Contact forces on a line: energy bounds for AAAABC with masses 2 : 1 : 2

Particles on a continuous line, at zero total momentum, have H = Σpᵢ²/2mᵢ − Σgᵢⱼ δ(xᵢ − xⱼ), with ħ = 1, masses m_A = 2, m_B = 1 and m_C = 2, and couplings g_AA = 3, g_AB = 3, g_AC = 2 and g_BC = 4. Like particles are bosons. Bound the bottom E of the spectrum of AAAABC, and test its stability.

Bounds given as decimals are rounded outwards (lower ones down, upper ones up), and decimal values of ε down. Percentages come from the printed numbers.

Pairs. If the kinetic energy is shared out as Σaᵢⱼpᵢⱼ², with pᵢⱼ conjugate to xᵢ − xⱼ, each attractive pair contributes at least −g²/4a. With μ the reduced mass, the naive a = 1/(10μ) drops the pairs' overall motion, and Hall and Post's a = (mᵢ + mⱼ)/(2μΣm) does not. Their optimized version also mixes spectators' momenta into each pᵢⱼ (particles are numbered alphabetically). Percentages are gaps to the best upper bound, relative to its size.
The attractive pairs AA, AB, AC and BC get a = (1/10, 3/20, 1/10, 3/20) and E ≥ 6 × (−45/2) + 4 × (−15) + 4 × (−10) − 80/3 = −785/3 (118%), or a = (2/11, 9/44, 2/11, 9/44) and E ≥ 6 × (−99/8) + 4 × (−11) + 4 × (−11/2) − 176/9 = −5753/36 (33%). With p₁₂ = (p₁ − p₂)/2, p₁₅ = (p₁ − p₅)/2 + (7/58)(p₂ + p₃ + p₄) + (5/58)p₆, p₁₆ = (p₁ − p₆)/2 + (3/50)(p₂ + p₃ + p₄) + (1/50)p₅ and p₅₆ = (p₅ − p₆)/2 − (1/15)(p₁ + p₂ + p₃ + p₄), the shares can be a = (0.19206, 0.22176, 0.13442, 0.29977), rounded down, and E ≥ −154.0 (28%).

Orderings. Cut space into the orderings of the particles, and split each contact's g into shares y and y′ for the two orderings that meet there. In one ordering, give the particles numbers u that step up by y from left to right. Completing the squares |∂ᵢΨ + 2mᵢuᵢΨ|², with Σmu shifted to 0, absorbs those shares and leaves the energy ε = −2[Σmu² − (Σmu)²/Σm], so E ≥ min ε. One choice is y = g/2. Another is Barta's, 2mᵢuᵢ = −∂ᵢ ln ψ for ψ = exp(−Σκᵢⱼ|xᵢ − xⱼ|) with κ = μg, and then ε is ψ's local energy. Mirror images are counted together.
Here κ = 3 (AA), 2 (AB), 2 (AC) and 8/3 (BC).
ordering | ε for y = g/2 | 2mu from ψ | its ε
AAAABC | −1794/11 | −13, −7, −1, 5, 16/3, 32/3 | −311/3
AAAACB | −1290/11 | −13, −7, −1, 5, 16/3, 32/3 | −125
AAABAC | −1560/11 | −13, −7, −1, 4/3, 9, 32/3 | −313/3
AAABCA | −1830/11 | −13, −7, −1, 4/3, 20/3, 13 | −109
AAACAB | −984/11 | −13, −7, −1, 4/3, 9, 32/3 | −397/3
AAACBA | −1578/11 | −13, −7, −1, 4/3, 20/3, 13 | −359/3
AABAAC | −1566/11 | −13, −7, −8/3, 3, 9, 32/3 | −109
AABACA | −1336/11 | −13, −7, −8/3, 3, 20/3, 13 | −341/3
AABCAA | −1758/11 | −13, −7, −8/3, 8/3, 7, 13 | −343/3
AACAAB | −958/11 | −13, −7, −8/3, 3, 9, 32/3 | −407/3
AACABA | −104 | −13, −7, −8/3, 3, 20/3, 13 | −123
ABAAAC | −1464/11 | −13, −20/3, −3, 3, 9, 32/3 | −353/3
ABAACA | −1246/11 | −13, −20/3, −3, 3, 20/3, 13 | −367/3
ACAAAB | −1048/11 | −13, −20/3, −3, 3, 9, 32/3 | −135
BAAAAC | −114 | −32/3, −9, −3, 3, 9, 32/3 | −391/3
Halving is limited by AAABCA, where u = (0, 3/2, 3, 9/2, 13/2, 15/2) and E ≥ −2[959/4 − (83/2)²/11] = −1830/11 (38%). Barta's choice is limited by AACAAB, and gives E ≥ −407/3 (13%).

Best shares. Maximizing min ε, with y + y′ ≥ g at each contact, is a convex problem, whose solution is rounded here. The last column compares its multipliers with the orderings' probabilities in the best one-term trial state, each rounded so that they add up to 1.
ordering | y | ε | probability
AAAABC | 1.5, 1.5, 1.5, 1.452, 0.659 | −120.5 | 0.070 / 0.079
AAAACB | 1.5, 1.5, 1.5, 0.36, 3.341 | −120.4 | 0.092 / 0.088
AAABAC | 1.5, 1.5, 1.176, 1.548, 0.687 | −120.4 | 0.060 / 0.067
AAABCA | 1.5, 1.5, 1.035, 1.326, 1.313 | −120.4 | 0.054 / 0.057
AAACAB | 1.5, 1.5, 0.742, 1.64, 2.691 | −120.4 | 0.081 / 0.079
AAACBA | 1.5, 1.5, 0.658, 2.674, 0.309 | −120.5 | 0.058 / 0.060
AABAAC | 1.5, 0.864, 1.824, 1.5, 0.634 | −120.4 | 0.058 / 0.062
AABACA | 1.5, 0.751, 1.965, 1.019, 1.366 | −120.5 | 0.052 / 0.052
AABCAA | 1.5, 0.665, 2, 0.981, 1.5 | −120.4 | 0.052 / 0.052
AACAAB | 1.5, 1.11, 1.258, 1.5, 2.624 | −120.4 | 0.078 / 0.072
AACABA | 1.5, 1.04, 1.342, 2.335, 0.376 | −120.4 | 0.056 / 0.055
ABAAAC | 0.531, 2.136, 1.5, 1.5, 0.592 | −120.4 | 0.063 / 0.065
ABAACA | 0.44, 2.249, 1.5, 0.96, 1.408 | −120.4 | 0.056 / 0.055
ACAAAB | 1.467, 0.89, 1.5, 1.5, 2.56 | −120.4 | 0.079 / 0.072
BAAAAC | 2.469, 1.5, 1.5, 1.5, 0.533 | −120.4 | 0.091 / 0.085
So E ≥ −120.5, and with six decimals in y, E ≥ −120.39 (0.17%, 0.1 s).

Upper bounds. The state exp(−Σ c × gap between neighbours) is continuous if each rate c depends only on the two groups that the gap separates, and an ordering then has weight Π1/c, as does its mirror image.
Barta's ψ has c = 13 (A|AAABC), 32/3 (B|AAAAC), 32/3 (C|AAAAB), 20 (AA|AABC), 59/3 (AB|AAAC), 59/3 (AC|AAAB), 16 (BC|AAAA), 21 (AAA|ABC) and 68/3 (AAB|AAC), and the weighted mean of its ε gives E ≤ −119.7. Rates (13, 9.9, 11, 20, 19, 20, 17, 21, 23) give −119.88, and a sum of six such terms gives −120.19 (11 s).

Result. The same method bounds the fragments, whose energies are the break-up thresholds. For the whole cluster, −120.39 ≤ E ≤ −120.19. The thresholds obey E(AAAAB) ≥ −77.66, E(AAAAC) ≥ −68.55, E(AAABC) ≥ −66.78 and E(AAAA) + E(BC) ≥ −50.34, and the rest are no lower than the last, so AAAABC is stable by at least 42.